Weighted clusters for a compass–Γ-type model on a 1/4-depleted body-centred cubic lattice, K = (−1, −1), Γ = 0.2

Spins 1/2 with Pauli matrices σ = (X, Y, Z) sit on an infinite body-centred cubic lattice with 1/4 of its sites removed. Its 3D cell has three sites (A1, A2, B), and A2(1,0,0) is A2 shifted by (1,0,0) cells. Each cell's eight bonds form two symmetry classes:
class 1, K₁ = −1: x-bonds A1–A2, A1–A2(1,0,0), A1–A2(0,−1,0), A1–A2(1,−1,0) (making sheets)
class 2, K₂ = −1: y-bonds A1–B(0,0,1), A2–B; z-bonds A1–B(1,0,1), A2–B(1,0,0) (making one-dimensional strands)
H = Σ K σᵞᵢσᵞⱼ + Γ Σ (σᵅᵢσᵝⱼ + σᵝᵢσᵅⱼ) counts each bond once, with Γ = 0.2. Here γ is the bond's own axis, and α and β are the other two. Bound the ground-state energy per site, e.

Bounds are rounded outwards (lower ones down, upper ones up). Gaps and percentages come from the printed numbers.

Let k₁, k₂ be the means of ⟨σᵞσᵞ⟩ over each class and g₁, g₂ those of ⟨σᵅσᵝ + σᵝσᵅ⟩ over each class. Then e = −(4/3)k₁ − (4/3)k₂ + (4/15)g₁ + (4/15)g₂. A symmetry that permutes the bonds' axes permutes X, Y and Z with them, by a rotation that includes time reversal if the permutation is odd. One bond is diagonal in Bell states, with levels 1, 1, −1.4, −0.6. Term by term, e ≥ −(8/3) × 1.4 > −3.7334.

Any state bounds e from above. These repeat a unit along the given cell vectors, perhaps with commuting or disjoint gates on top, so that interval arithmetic can evaluate them on the infinite lattice.
optimized unit | repeated by | e ≤
three unentangled spins | (1,0,0) (0,1,0) (0,0,1) | −1.5896
three spins with 8 commuting gates exp(−iθSᶻSᶻ), one a bond, in local axes | (1,0,0) (0,1,0) (0,0,1) | −1.6853
one 15-site cluster | (2,1,−1) (1,0,1) (1,−1,−1) | −1.6774
one 15-site cluster joined by three 4-site and one 3-site gate | (2,1,0) (2,−1,−1) (1,0,1) | −1.7096

For Anderson's cluster bound, spread one cell's total couplings, −4 for k₁, −4 for k₂, 0.8 for g₁ and 0.8 for g₂, over the matching terms in a cluster, to make an operator W. Averaged over its symmetry copies, ⟨W⟩ = 3e in the ground state, so e ≥ λ/3 for its lowest eigenvalue λ. The weights can be tuned, and other terms added with weights that cancel over equivalent places, since neither changes that average. These are four of 28 clusters tried with tuned weights, each the best trade-off of bound and simplicity in its size range, except III, picked as a weaker contrast:
I, a square with two of its 13 neighbours: A1, A2, A1(−1,0,0), B(0,0,1), B, B(1,0,0)
II, a class-1 bond with six of its ten neighbours: A1, A2, A1(−1,0,0), A2(1,0,0), B(1,0,0), B(0,0,1), B, B(1,0,1)
III, a class-1 square with four of its 15 neighbours: A1, A2, A1(−1,0,0), A2(0,−1,0), B, B(1,0,0), B(0,−1,0), B(1,−1,0)
IV, A1 with its six neighbours and four further sites: A1, B(0,0,1), B(1,0,1), A1(1,0,0), A1(−1,0,0), A2, A2(1,0,0), A2(0,−1,0), A2(1,−1,0), B(1,0,0), B(1,−1,0)

The table has certified lower bounds on e, with the number of free weights in brackets. The gap is from a row's best bound to the best trial state's energy, relative to that energy's magnitude, 1.7096.
cluster | sites | bonds by class | equal weights | tuned weights | added pair terms | gap | seconds
I | 6 | 2+4 | −2.0117 | −1.9654 (2) | −1.8423 (25) | 7.8% | 0.5
II | 8 | 3+6 | −1.9752 | −1.8893 (6) | −1.8000 (67) | 5.3% | 6
III | 8 | 4+4 | −2.0304 | none free | −1.8997 (9) | 11% | 0.4
IV | 11 | 8+8 | −1.9268 | −1.8399 (6) | not run | 7.6% | 8
On II, tuned weights close 32% of the gap from −1.9752 and added pair terms 34%. The 6 sites of I beat the 8 of III by 0.0574.

Number the sites of IV from 1 to 11. Each row's terms share its weight evenly.
for | terms | equal weight | mean in a ground state of that W | tuned weight
k₁ | 1–6, 1–7, 1–8, 1–9 | −2 | 0.743 | −3.7
k₁ | 4–7, 4–9, 5–6, 5–8 | −2 | 0.703 | −0.3
k₂ | 1–2, 1–3 | −1 | 0.268 | −2.8
k₂ | 2–5, 3–4 | −1 | 0.562 | 0.1
k₂ | 6–10, 7–10, 8–11, 9–11 | −2 | 0.501 | −1.3
g₁ | 1–6, 1–7, 1–8, 1–9 | 0.4 | −0.194 | 0.6
g₁ | 4–7, 4–9, 5–6, 5–8 | 0.4 | −0.379 | 0.2
g₂ | 1–2, 1–3 | 0.2 | −0.830 | 0.3
g₂ | 2–5, 3–4 | 0.2 | −1.135 | 0.3
g₂ | 6–10, 7–10, 8–11, 9–11 | 0.4 | −1.086 | 0.2
Equal weights let k₂ be 0.268 on 1–2 but 0.562 on the equivalent 2–5. Tuning gives these two terms the weights −1.4 and 0.050, and both means become 0.370 in a mixture of the tuned W's lowest states. With these rounded weights, interval Cholesky factorization proves W ≥ −5.5221, so e ≥ −1.8407. The table's −1.8399 comes from a separate certificate, with the weights tuned to seven decimals.

The best lower bound is the table's entry for II with added pair terms, whose certificate isn't printed. So −1.8000 ≤ e ≤ −1.7096, which is 0.1200 to 0.2104 below the unentangled state's −1.5896. Diagonalizing 12 sites with periods (2,0,0) (1,0,−1) (1,−2,−1) gives an uncertified −1.7270.
uncertified mean | optimum of cluster II | best trial state | difference × coefficient in e
k₁ | 0.7181 | 0.8840 | −0.2212
k₂ | 0.3709 | 0.2226 | 0.1977
g₁ | −0.5404 | −0.0421 | 0.1329
g₂ | −0.7646 | −0.8356 | −0.0189
The last column adds up to 0.0905, which differs from cluster II's gap of 0.0904 owing to rounding.

Retuning cluster II, without added terms, at other values of Γ gives these bounds, beside its uncertified means:
Γ | e ≥ | k₁ | k₂ | g₁ | g₂
−0.4 | −2.3499 | 0.63 | 0.43 | 0.84 | 0.92
−0.2 | −1.9010 | 0.71 | 0.40 | 0.65 | 0.93
0 | −1.5361 | 0.83 | 0.32 | 0.001 | 0.001
0.4 | −2.3397 | 0.62 | 0.43 | −0.85 | −0.93
0.6 | −2.8248 | 0.56 | 0.45 | −0.94 | −0.92
1 | −3.8364 | 0.50 | 0.45 | −1.01 | −0.91
Used as a trial state at another Γ, the original ground state has energy e + ((4/3)g₁ + (4/3)g₂)(Γ − 0.2), which can't be below that row's bound. Since e ≤ −1.7096, Γ = 1 gives (4/3)g₁ + (4/3)g₂ ≥ (−3.8364 + 1.7096)/0.8 ≥ −2.659 and Γ = 0 gives (4/3)g₁ + (4/3)g₂ ≤ (−1.5361 + 1.7096)/(−0.2) ≤ −0.867.